Sum-rule bounds on the polarizability of sulfine

Sulfine, H₂CSO, has a symmetric H₂C–S unit in the yz plane, with z pointing from C to S, and O turned about z by τ from the +y side. It has C–H = 1.09 Å, C–S = 1.62 Å, S–O = 1.50 Å, ∠HCS = 119°, ∠CSO = 114° and τ = 0°. Ĥ is the Coulomb Hamiltonian of 8 electrons (24 more are frozen) in 8 orbitals: 2a″² 12a′² 13a′² 3a″² of Hartree–Fock (RHF) in aug-cc-pVDZ, and the 4 virtual combinations spanning their coupled response to an electric field along x. Its rounded integrals define a finite-basis problem, not the continuum one. Energies are in Eh, with totals counted from E(RHF) = −511.355 Eh. The Fock levels are 2a″ −0.568 (47% on O), 12a′ −0.545 (51% on O), 13a′ −0.432 (60% on O), 3a″ −0.381 (44% on C), v₁ 0.188, v₂ 0.193, v₃ 0.337 and v₄ 0.635. Percentages are uncertified weights of orbitals on sets of like atoms and, below, of vectors in excitations i → a of the RHF determinant (only the largest are listed).

ψ is the lowest of 900 ¹A′ states (in Cs). An excited state n, at ω above it, has strength s = |⟨n|X|ψ⟩|², where X sums the electrons' coordinates. Bound α_xx = 2Σs/ω in atomic units, from the sums m_k = Σsωᵏ, which are expectation values in ψ, and a sharp floor under ω. Bounds are rounded outwards. Widths are taken from the printed bounds; other table entries, intermediate steps and diagnostics use unrounded values.

X takes ψ into 864 excited ¹A″ states, as 25% 2a″ → v₁, 25% 3a″ → v₁ and 13% 3a″ → v₃. The lowest (90% 3a″ → v₁) has ω ≥ Δ = 0.339. Both ψ and Δ come from an untimed diagonalization, and are then verified. The sums are m₀ = 5.75057, m₁ = 3.22072, m₂ = 1.97571 and m₃ = 1.33995. Putting every ω at Δ gives Unsöld's α_xx ≤ 2m₀/Δ = 11.501/0.339 ≈ 34.0. The mean is a₁ = m₁/m₀ = 0.56007, so by convexity α_xx ≥ 11.501/0.56007 ≈ 20.5. With the variance b₁² = m₂/m₀ − a₁² ≈ 0.02989, the worst case is a 2×2 matrix with elements a₁, b₁ and a* that has one level at Δ. That needs a* = 0.339 + 0.02989/(0.56007 − 0.339) ≈ 0.4742, so α_xx ≤ 11.501/(0.56007 − 0.02989/0.4742) ≈ 23.2. From m₃ the true element is a₂ ≈ 0.7979, and 11.501/(0.56007 − 0.02989/0.7979) ≈ 22.00 is a lower bound again. In general the sums through m_2k fix k Lanczos steps, and α_xx = 2m₀/(a₁ − b₁²/(a₂ − b₂²/…)). As the derivatives of 1/ω alternate in sign, this is too low when cut off after a_k (Gauss), and too high when closed by the a* that puts a pole at Δ (Radau):
k | a_k | b_k | a* | α_xx ≥ | ≤ | width/middle
1 | 0.5601 | 0.1729 | 0.4742 | 20.5 | 23.2 | 12%
2 | 0.7979 | 0.2699 | 0.5640 | 22.00 | 22.32 | 1.4%
3 | 1.207 | 0.7077 | 1.118 | 22.136 | 22.225 | 0.40%
4 | 1.635 | 0.7861 | 1.534 | 22.186 | 22.213 | 0.12%
5 | 2.058 | 0.7983 | 1.556 | 22.2033 | 22.2095 | 0.028%

The 5 steps take 4 ms. At k = 2, Gauss puts the rounded strengths 4.505 at 0.469 and 1.246 at 0.889, and Radau 1.153 at 0.339, 4.056 at 0.561 and 0.542 at 1.022. The uncertified spectrum's main lines are 0.562 at 0.339 (90% 3a″ → v₁), 1.40 at 0.482 (76% 3a″ → v₃) and 1.73 at 0.537 (86% 2a″ → v₁). Radau's pole at Δ gives 30% of its bound, and the real level 15% of α_xx. The upper side has 35% of the unrounded slack. The oscillator strengths sum to 2m₁ = 6.44, against 8 active electrons.

For comparison, coupled Hartree–Fock with all electrons and all of aug-cc-pVDZ gives α_xx = 26.3 (uncertified). At a frequency ν < 0.339, 2/ω becomes 1/(ω − ν) + 1/(ω + ν). At k = 5, the ν² coefficient of α_xx lies in [99.57, 100.31], and α_xx(ν) in:
ν | k = 1 | k = 2 | k = 5
0.1 | [21.2, 24.6] | [22.95, 23.45] | [23.256, 23.273]
0.2 | [23.5, 31.0] | [26.4, 28.1] | [27.33, 27.46]
0.31 | [29.6, 91.5] | [37.2, 63.5] | [45.3, 53.3]